Sharing the kinetic energy among the terms of the Cornell potential for bottom–charm mesons

In the continuum in three dimensions, H = −0.4∇² + V(r), in GeV and GeV⁻¹, for a reduced mass of 1.25, with V(r) = −0.6/r + 0.15r. Bound the lowest level E for ℓ = 0, ℓ = 1 and ℓ = 3 by splitting H into two one-term problems. Errors, in brackets, are relative to the kinetic energy.

Bounds are rounded outwards (lower ones down, upper ones up), and the scaled levels ε are rounded down. Errors come from the printed numbers.

Give each term a share x of T = −0.4∇². The lowest level of a sum is at least the sum of the lowest levels, which by scaling are 0.9ε/x for −0.6/r and 0.4·0.375^(2/3) x^(1/3) ε for 0.15r. Each ε is the level for coefficients of unit size. It depends on λ, where the centrifugal term is (λ² − ¼)/r². For −1/r, ε = −1/(1 + 2λ)². Validated node counts bound ε from below in the other cases. The best shares make ⟨T⟩ equal in the pieces' own ground states. Next, λ²/r² can have its own shares y, so that a piece's kinetic part is proportional to x(−d²/dr² − 1/(4r²)) + yλ²/r², and its own λ is λ√(y/x). The best y make the pieces agree on ⟨1/r²⟩ too. Moments are uncertified, as is a piece's slack, which is its energy in the true state minus its lowest level. Errors are measured from the middle of the true level's interval.

For ℓ = 0, λ = 0.5, and the true level has 0.017634 < E < 0.017635, ⟨T⟩ ≈ 0.406 and ⟨1/r²⟩ ≈ 1.87. With ε = −0.25 and 2.3381, equal shares give −0.4500 + 0.3860, or E ≥ −0.064 (20%), and ⟨T⟩ ≈ 0.900 and 0.257. Shares 0.746 and 0.254 give −0.3016 + 0.3080, or E ≥ 0.006 (2.9%), with ⟨T⟩ ≈ 0.404 and 0.404, and ⟨1/r²⟩ ≈ 2.02 and 1.46. With both kinds of share:
term | x | y | own λ | ε | level | ⟨1/r²⟩ | share of slack
−0.6/r | 0.65 | 0.851 | 0.57211 | −0.217502 | −0.30116 | 1.89 | 40%
0.15r | 0.35 | 0.149 | 0.32623 | 2.13851 | 0.31348 | 1.88 | 60%
This sums to E ≥ 0.0123 (1.3%), so y removes 54% of the error. The radial function exp(−½r/b) has ⟨H⟩ ≈ 0.1/b² − 0.3/b + 0.45b. At b = 0.49 that is 0.41649 − 0.61224 + 0.22050, so E ≤ 0.0248 (1.8%). The radial function exp(−½(r/b)^1.2) has ⟨H⟩ ≈ 0.186809/b² − 0.4074556/b + 0.313482b. At b = 0.678 that is 0.406386 − 0.600967 + 0.212541, so E ≤ 0.01796 (0.080%).

For ℓ = 1, λ = 1.5, and the true level has 0.4552519 < E < 0.4552520, ⟨T⟩ ≈ 0.331 and ⟨1/r²⟩ ≈ 0.248. With ε = −0.0625 and 3.36125, equal shares give −0.1125 + 0.5549, or E ≥ 0.442 (4.0%), and ⟨T⟩ ≈ 0.225 and 0.370. Shares 0.412 and 0.588 give −0.13653 + 0.58574, or E ≥ 0.4492 (1.8%), with ⟨T⟩ ≈ 0.331 and 0.332, and ⟨1/r²⟩ ≈ 0.276 and 0.233. With both kinds of share:
term | x | y | own λ | ε | level | ⟨1/r²⟩
−0.6/r | 0.24 | 0.488 | 2.1389 | −0.0358993 | −0.134622 | 0.248
0.15r | 0.76 | 0.512 | 1.2312 | 3.10296 | 0.589018 | 0.249
This sums to E ≥ 0.45439 (0.26%), so y removes 86% of the error. The radial function r exp(−½(r/b)^1.5) has ⟨H⟩ ≈ 0.4859334/b² − 0.3249438/b + 0.3239556b. At b = 1.21 that is 0.3318991 − 0.2685486 + 0.3919863, so E ≤ 0.455337 (0.026%).

For ℓ = 3, λ = 3.5, and the true level has 0.9076853 < E < 0.9076854, ⟨T⟩ ≈ 0.401 and ⟨1/r²⟩ ≈ 0.0665. With ε = −0.015625 and 5.05092, equal shares give −0.0281 + 0.8339, or E ≥ 0.805 (26%), and ⟨T⟩ ≈ 0.0563 and 0.556. Shares 0.187 and 0.813 give −0.07520 + 0.98058, or E ≥ 0.9053 (0.59%), with ⟨T⟩ ≈ 0.402 and 0.402, and ⟨1/r²⟩ ≈ 0.0718 and 0.0657. With both kinds of share:
term | x | y | own λ | ε | level | ⟨1/r²⟩
−0.6/r | 0.08 | 0.209 | 5.6571 | −0.00659453 | −0.0741885 | 0.0666
0.15r | 0.92 | 0.791 | 3.2454 | 4.85287 | 0.9817678 | 0.0665
This sums to E ≥ 0.90757 (0.029%), so y removes 95% of the error. The radial function r³ exp(−½(r/b)^1.6) has ⟨H⟩ ≈ 0.9198297/b² − 0.2245814/b + 0.4324618b. At b = 1.51 that is 0.4034164 − 0.1487294 + 0.6530173, so E ≤ 0.907705 (0.0049%).